Ground-state positivity for the XY model on a star with three arms

Each site has a spin ½ with Pauli matrices X, Y, Z, and a string is a product of these. Without a trial state, bound ⟨O⟩ from below in every ground state, for
  (a) H = 2X₁X₂ + 2X₁X₃ + 2X₁X₄ + Y₁Y₂ + Y₁Y₃ + Y₁Y₄
    O = −Y₁Y₃
  (b) H = X₁X₂ + X₁X₃ + X₁X₄ + Y₁Y₂ + Y₁Y₃ + Y₁Y₄
    O = −Y₁Y₂
  (c) H = −3X₁X₂ − 3X₁X₃ − 3X₁X₄ − Y₁Y₂ − Y₁Y₃ − Y₁Y₄
    O = X₁X₄
  (d) H = 3X₁X₂ + 3X₁X₃ + 3X₁X₄ + 2Y₁Y₂ + 2Y₁Y₃ + 2Y₁Y₄
    O = −Y₁Y₄

Lower bounds are rounded down. Percentages come from the rounded numbers as printed.

(a) No operator A can lower a ground state's energy E₀, so ⟨A†[H, A]⟩ = ⟨A†(H − E₀)A⟩ ≥ 0. Write Re for the Hermitian part. Squares have nonnegative means in any state. Take
  A₁ = 4X₃ + iY₁Z₃
    [H, A₁] = −4Z₁X₂Z₃ − 4Z₁Z₃X₄ − 8iY₁Z₃ − 2X₃
    Re(A₁†[H, A₁]) = −16 − 4X₁X₂ − 4X₁X₄ − 34Y₁Y₃
  A₂ = 3X₁ + iZ₁Y₃ + 2X₂ + X₄
    A₂†A₂ = 15 + 6Y₁Y₃ + 12X₁X₂ + 6X₁X₄ + 4X₂X₄
Let W = 3Re(A₁†[H, A₁]) + A₂†A₂, and compare it with O term by term:
operator | coefficient in W | in 96·O
Y₁Y₃ | 3·(−34) + 6 = −96 | −96
X₁X₂ | 3·(−4) + 12 = 0 | 0
X₁X₄ | 3·(−4) + 6 = −6 | 0
X₂X₄ | 4 | 0
1 | 3·(−16) + 15 = −33 | 0
So 96·O = W + 33 + 6X₁X₄ − 4X₂X₄. As ⟨W⟩ ≥ 0 and no string's mean exceeds 1 in size, ⟨O⟩ ≥ (33 − 6 − 4)/96 = 23/96 ≥ 0.2395.

Numerically (uncertified) the mean is 0.333, of which the bound proves 72%.

(b) Take
  A₁ = 2X₂ + iY₁Z₂
    [H, A₁] = −2Z₁Z₂X₃ − 2Z₁Z₂X₄ − 4iY₁Z₂ − 2X₂
    Re(A₁†[H, A₁]) = −8 − 2X₁X₃ − 2X₁X₄ − 10Y₁Y₂
  A₂ = 9X₁ + 4iZ₁Y₂ + 4X₃ + 4X₄
    A₂†A₂ = 129 + 72Y₁Y₂ + 72X₁X₃ + 72X₁X₄ + 32X₃X₄
Let W = 36Re(A₁†[H, A₁]) + A₂†A₂:
operator | in W | in 288·O
Y₁Y₂ | 36·(−10) + 72 = −288 | −288
X₁X₃ | 36·(−2) + 72 = 0 | 0
X₁X₄ | 36·(−2) + 72 = 0 | 0
X₃X₄ | 32 | 0
1 | 36·(−8) + 129 = −159 | 0
So 288·O = W + 159 − 32X₃X₄. Thus ⟨O⟩ ≥ (159 − 32)/288 = 127/288 ≥ 0.4409.

Numerically the mean is 0.667, of which the bound proves 66%.

(c) Take
  A₁ = 9Y₄ + 7iX₁Z₄
    [H, A₁] = −54iX₁Z₄ − 42Y₄ − 14Z₁Y₂Z₄ − 14Z₁Y₃Z₄
    Re(A₁†[H, A₁]) = −756 + 780X₁X₄ + 98Y₁Y₂ + 98Y₁Y₃
  A₂ = 7 − 6X₁X₄ − 2Y₁Y₂ − 2Y₁Y₃
    A₂² = 93 − 84X₁X₄ − 28Y₁Y₂ − 28Y₁Y₃ + 8Y₂Y₃
Let W = 2Re(A₁†[H, A₁]) + 7A₂²:
operator | in W | in 972·O
X₁X₄ | 2·780 + 7·(−84) = 972 | 972
Y₁Y₂ | 2·98 + 7·(−28) = 0 | 0
Y₁Y₃ | 2·98 + 7·(−28) = 0 | 0
Y₂Y₃ | 7·8 = 56 | 0
1 | 2·(−756) + 7·93 = −861 | 0
So 972·O = W + 861 − 56Y₂Y₃. Thus ⟨O⟩ ≥ (861 − 56)/972 = 805/972 ≥ 0.8281.

Numerically the mean is 0.963, of which the bound proves 86%.

(d) Take
  A₁ = 3X₄ + iY₁Z₄
    [H, A₁] = −6Z₁X₂Z₄ − 6Z₁X₃Z₄ − 12iY₁Z₄ − 4X₄
    Re(A₁†[H, A₁]) = −24 − 6X₁X₂ − 6X₁X₃ − 40Y₁Y₄
  A₂ = 5Z₁ − 2iX₁Y₄ + 2iY₁X₂ + 3iY₁X₃
    A₂†A₂ = 42 + 20Y₁Y₄ + 20X₁X₂ + 30X₁X₃ + 12X₂X₃
Let W = 5Re(A₁†[H, A₁]) + A₂†A₂:
operator | in W | in 180·O
Y₁Y₄ | 5·(−40) + 20 = −180 | −180
X₁X₂ | 5·(−6) + 20 = −10 | 0
X₁X₃ | 5·(−6) + 30 = 0 | 0
X₂X₃ | 12 | 0
1 | 5·(−24) + 42 = −78 | 0
So 180·O = W + 78 + 10X₁X₂ − 12X₂X₃. Thus ⟨O⟩ ≥ (78 − 10 − 12)/180 = 14/45 ≥ 0.3111.

Numerically the mean is 0.459, of which the bound proves 68%.